XY chain of six spins with a mode that stretches three bonds

With Pauli matrices X, Y, Z, and no cut-off on the quanta, whose energy is the unit,
H = h + a†a + gV(a + a†), g = 0.2,
h = 0.25(X₁X₂ + Y₁Y₂ + X₂X₃ + Y₂Y₃ + X₃X₄ + Y₃Y₄ + X₄X₅ + Y₄Y₅ + X₅X₆ + Y₅Y₆),
V = X₁X₂ + Y₁Y₂ + X₃X₄ + Y₃Y₄ + X₅X₆ + Y₅Y₆.
Enclose the lowest energy E.

Bounds are rounded outwards (lower ones down, upper ones up). Gaps come from the printed numbers.

h has the lowest level −1.747. With |A|² = A†A, dropping |a + gV|² leaves h − 0.04V² ≥ −3.051, where
V² = 6 − 2(Z₁Z₂ + Z₃Z₄ + Z₅Z₆) + 2(X₁X₂X₃X₄ + X₁X₂Y₃Y₄ + Y₁Y₂X₃X₄ + Y₁Y₂Y₃Y₄ + X₁X₂X₅X₆ + X₁X₂Y₅Y₆ + Y₁Y₂X₅X₆ + Y₁Y₂Y₅Y₆ + X₃X₄X₅X₆ + X₃X₄Y₅Y₆ + Y₃Y₄X₅X₆ + Y₃Y₄Y₅Y₆).
The bound ignores the commutators
C = [h, V] = −0.5i(X₁Z₂Y₃ − Y₁Z₂X₃ − X₂Z₃Y₄ + Y₂Z₃X₄ + X₃Z₄Y₅ − Y₃Z₄X₅ − X₄Z₅Y₆ + Y₄Z₅X₆),
D = [V, C] = −2(X₂X₃ + Y₂Y₃ + X₄X₅ + Y₄Y₅) + 2(X₁Z₂Z₃X₄ + Y₁Z₂Z₃Y₄ + X₃Z₄Z₅X₆ + Y₃Z₄Z₅Y₆),
C†C = 2 − 0.5(Z₁Z₃ + Z₂Z₄ + Z₃Z₅ + Z₄Z₆) + 0.5(X₁X₂X₃X₄ + X₁Y₂X₃Y₄ + Y₁X₂Y₃X₄ + Y₁Y₂Y₃Y₄ − X₁Z₂Z₄X₅ − Y₁Z₂Z₄Y₅ + X₂X₃X₄X₅ + X₂Y₃X₄Y₅ + Y₂X₃Y₄X₅ + Y₂Y₃Y₄Y₅ − X₂Z₃Z₅X₆ − Y₂Z₃Z₅Y₆ + X₃X₄X₅X₆ + X₃Y₄X₅Y₆ + Y₃X₄Y₅X₆ + Y₃Y₄Y₅Y₆) − 0.5(X₁Z₂Y₃X₄Z₅Y₆ − X₁Z₂Y₃Y₄Z₅X₆ − Y₁Z₂X₃X₄Z₅Y₆ + Y₁Z₂X₃Y₄Z₅X₆).

Eigenstates have ⟨[H, Va]⟩ = ⟨(C − V)a − gV²⟩ = 0. Adding cg times this and its adjoint turns the square into |a + g(1 − c)V − gcC|², and leaves h − g²[(1 + c²)V² − c(1 − c)D + c²C†C]. Its lowest level, a lower bound on E for any c, is at least −3.049 at c = 0.02, −3.048 at 0.03, −3.048 at 0.05, −3.054 at 0.1 and −3.069 at 0.15 (near the best of eleven values tried, 20 ms in all). For c = 0.05 the operator is
h − 0.0401V² + 0.0019D − 0.0001C†C = −0.2408 + 0.25(X₁X₂ + Y₁Y₂ + X₃X₄ + Y₃Y₄ + X₅X₆ + Y₅Y₆) + 0.0802(Z₁Z₂ + Z₃Z₄ + Z₅Z₆) + 0.00005(Z₁Z₃ + Z₂Z₄ + Z₃Z₅ + Z₄Z₆) + 0.2462(X₂X₃ + Y₂Y₃ + X₄X₅ + Y₄Y₅) − 0.08025(X₁X₂X₃X₄ + Y₁Y₂Y₃Y₄ + X₃X₄X₅X₆ + Y₃Y₄Y₅Y₆) − 0.0802(X₁X₂Y₃Y₄ + Y₁Y₂X₃X₄ + X₁X₂X₅X₆ + X₁X₂Y₅Y₆ + Y₁Y₂X₅X₆ + Y₁Y₂Y₅Y₆ + X₃X₄Y₅Y₆ + Y₃Y₄X₅X₆) − 0.00005(X₁Y₂X₃Y₄ + Y₁X₂Y₃X₄ − X₁Z₂Z₄X₅ − Y₁Z₂Z₄Y₅ + X₂X₃X₄X₅ + X₂Y₃X₄Y₅ + Y₂X₃Y₄X₅ + Y₂Y₃Y₄Y₅ − X₂Z₃Z₅X₆ − Y₂Z₃Z₅Y₆ + X₃Y₄X₅Y₆ + Y₃X₄Y₅X₆) + 0.0038(X₁Z₂Z₃X₄ + Y₁Z₂Z₃Y₄ + X₃Z₄Z₅X₆ + Y₃Z₄Z₅Y₆) + 0.00005(X₁Z₂Y₃X₄Z₅Y₆ − X₁Z₂Y₃Y₄Z₅X₆ − Y₁Z₂X₃X₄Z₅Y₆ + Y₁Z₂X₃Y₄Z₅X₆).

The adiabatic bound works with the coordinate q = (a + a†)/2 instead. The zero-point energy of an oscillator of frequency κ gives a†a ≥ (1 − κ²)q² − (1 − κ)/2, and what is left can be minimized at each q. The lowest level of h + 0.4qV is concave in q, so it lies above its chords, and its slope is at most 2.4 in size. At q = −1.4, −1.2, …, 1.4 it is at least −2.061, −1.648, −1.292, −1.06, −1.002, −1.102, −1.373, −1.747, −2.169, −2.613, −3.068, −3.53, −3.997, −4.466, −4.938. With κ = 0.15 the worst piece is −1.634 − 2.36q + 0.9775q² − 0.425, at q ≈ 1.207, so E ≥ −3.484. A finer and wider grid gives −3.484 at κ = 0.15, and a coherent state at q = 1.2 gives E ≤ −3.025.

Ritz gives −2.446 with 1 quantum, −2.773 with 2, −2.995 with 4 and −3.03177 with 8. From below, E ≥ x if every 64×64 pivot Fₙ = h + n − x − (n + 1)g²VFₙ₊₁⁻¹V is positive, where a completed square shows Fₙ ≥ n/2 for large n. With that and Ritz at 21 quanta, E is in [−3.0318766, −3.0318765] (0.1 s). Relative to the shift from h's level (≈ 1.28) the gaps are 1.5% (square), 1.3% (commutator) and 35% (adiabatic).

uncertified means | h | V² | D | C†C
lowest level at c = 0 | −1.67 | 34.44 | 3.48 | 3.93
at c = 0.05 | −1.67 | 34.53 | 3.38 | 3.93
Ritz state, with ⟨a†a⟩ ≈ 1.4 | −1.65 | 34.86 | 2.91 | 4.00

As g varies, with the lower bounds on the left:
g | square | commutator (c) | adiabatic (κ) | E | coherent state
0.05 | −1.821 | −1.820 (0.1) | −2.029 (0.75) | [−1.817, −1.816] | −1.812
0.1 | −2.051 | −2.049 (0.05) | −2.385 (0.5) | [−2.039, −2.038] | −2.030
0.15 | −2.457 | −2.455 (0.05) | −2.856 (0.3) | [−2.440, −2.439] | −2.431
0.2 | −3.051 | −3.048 (0.05) | −3.484 (0.15) | [−3.032, −3.031] | −3.025
0.3 | −4.805 | −4.803 (0.02) | −5.270 (0.1) | [−4.790, −4.789] | −4.786
0.4 | −7.301 | −7.300 (0.02) | −7.779 (0.05) | [−7.290, −7.289] | −7.288